Lowest level of a dodecomino with hard, free and attractive walls

· A B C D
E F G · ·
H I J · ·
K L · · ·

In the union of these 12 unit squares, a particle has the energy ∫|∇ψ|² + ∮αψ², so that ∂ψ/∂n + αψ = 0 on the boundary. Here α = −1 along the top of ABCD and the bottom of J; α = 0 (free, or Neumann) along the left of EHK, the right of L and the right of GJ; and α = ∞ (hard, ψ = 0) on every other wall. Bound the lowest eigenvalue λ, in the continuum, and decide its sign. How does λ respond to a change of one wall?

Bounds are rounded outwards (lower ones down, upper ones up). Gaps come from the printed numbers.

Along a straight run of squares, the energy per unit probability is at least the lowest level of an interval with the same length and end coefficients.

direction | runs | length | α at the ends | level ≥
along x | ABCD | 4 | ∞, ∞ | 0.616
along x | EFG, HIJ | 3 | 0, 0 | 0
along x | KL | 2 | 0, 0 | 0
along y | AFIL | 4 | −1, ∞ | −0.999
along y | BGJ | 3 | −1, −1 | −1.170
along y | C, D | 1 | −1, ∞ | 0
along y | EHK | 3 | ∞, ∞ | 1.096

No square's two runs are cheaper than G's, so slicing gives λ ≥ −1.17.

From above, try a piecewise bilinear ψ with these corner values:

 ·  0  7  8  4  0
 0  0  4  0  0  0
 2  3  6  7  ·  ·
 2  3  8 19  ·  ·
 0  0  0  ·  ·  ·

Summed over A to L, ∫|∇ψ|² = (204 + 220 + 256 + 64 + 40 + 112 + 160 + 6 + 106 + 610 + 40 + 244)/6 = 1031/3 and ∫ψ² = (372 + 916 + 448 + 64 + 76 + 436 + 724 + 228 + 952 + 3880 + 76 + 388)/36 = 2140/9. The integral of ψ² is 923/3 where α = −1. So λ ≤ 81/535 ≤ 0.1515.

Hersch's method gives each shared edge its own number p, and adds p∫ψ² over that edge to the energy on one side and −p∫ψ² on the other, which changes nothing in total. Each square then separates into intervals with these Robin coefficients at their ends (α at walls), and λ is at least the lowest square's level. The table gives each interval's two coefficients and its ground state, with rounded constants and coordinates measured within the square, and adds up the exact levels, each rounded down.

square | x ends: ground state | y ends: ground state | level ≥
A | (∞, −0.6): sin(1.05x) | (0, −1): cosh(1.20y) | 1.108 − 1.440 = −0.332
B | (0.6, 0.7): cos(1.08x − 0.51) | (0, −1): cosh(1.20y) | 1.168 − 1.440 = −0.272
C | (−0.7, 1.1): sinh(0.572(1−x) + 0.58) | (∞, −1): y | −0.328
D | (−1.1, ∞): sinh(0.553(1−x)) | (∞, −1): y | −0.307
E | (0, −1.4): cosh(1.54x) | (−0.1, ∞): sin(1.50(1−y)) | −2.360 + 2.263 = −0.097
F | (1.4, −0.5): sin(0.392x + 0.27) | (−0.4, 0): cosh(0.678(1−y)) | 0.153 − 0.460 = −0.307
G | (0.5, 0): cos(0.653(1−x)) | (−0.6, 0): cosh(0.861(1−y)) | 0.426 − 0.742 = −0.316
H | (0, −0.7): cosh(0.948x) | (0.6, 0.1): cos(0.782y − 0.65) | −0.898 + 0.611 = −0.287
I | (0.7, −1.2): cosh(1.26x + 0.63) | (1.3, 0.4): cos(1.17y − 0.84) | −1.580 + 1.365 = −0.215
J | (1.2, 0): cos(0.918(1−x)) | (−1, 0.6): cosh(1.07(1−y) + 0.64) | 0.842 − 1.142 = −0.300
K | (0, −0.9): cosh(1.12x) | (∞, −0.6): sin(1.05y) | −1.247 + 1.108 = −0.139
L | (0.9, 0): cos(0.827(1−x)) | (∞, −1.3): sinh(0.978y) | 0.684 − 0.956 = −0.272

Hence λ ≥ −0.332, set by A. Subdividing tightens this. Each row below uses the optimal p on its grid for the lower bound, and Rayleigh–Ritz with piecewise biquadratic functions for the upper one. The best trial state's kinetic energy is 1.43. Graded parts grow as 1:3:5:… from both ends.

parts per side | numbers p | functions | lower | upper | gap/kinetic energy | time
1 | 15 | 50 | −0.290 | −0.088 | 14% | 8 ms
2 equal | 78 | 198 | −0.237 | −0.119 | 8.3% | 20 ms
4 graded | 348 | 782 | −0.190 | −0.142 | 3.4% | 40 ms
8 graded | 1464 | 3102 | −0.169 | −0.149 | 1.4% | 0.1 s
16 graded | 6000 | 12350 | −0.1595 | −0.1522 | 0.51% | 0.6 s

The attraction pulls λ below zero, which row 1 above is the first to prove.

With a single wall changed, the same two methods give these enclosures of λ, for seven of the ten walls.

wall | α | lower | upper
top of ABCD | −1 → 0 | −0.0614 | −0.0562
bottom of J | −1 → 0 | 0.0421 | 0.0581
right of GJ | 0 → ∞ | 0.1830 | 0.1860
right of L | 0 → ∞ | −0.0446 | −0.0165
left of EHK | 0 → ∞ | −0.145 | −0.132
right of D | ∞ → 0 | −0.210 | −0.198
top of E | ∞ → 0 | −0.187 | −0.173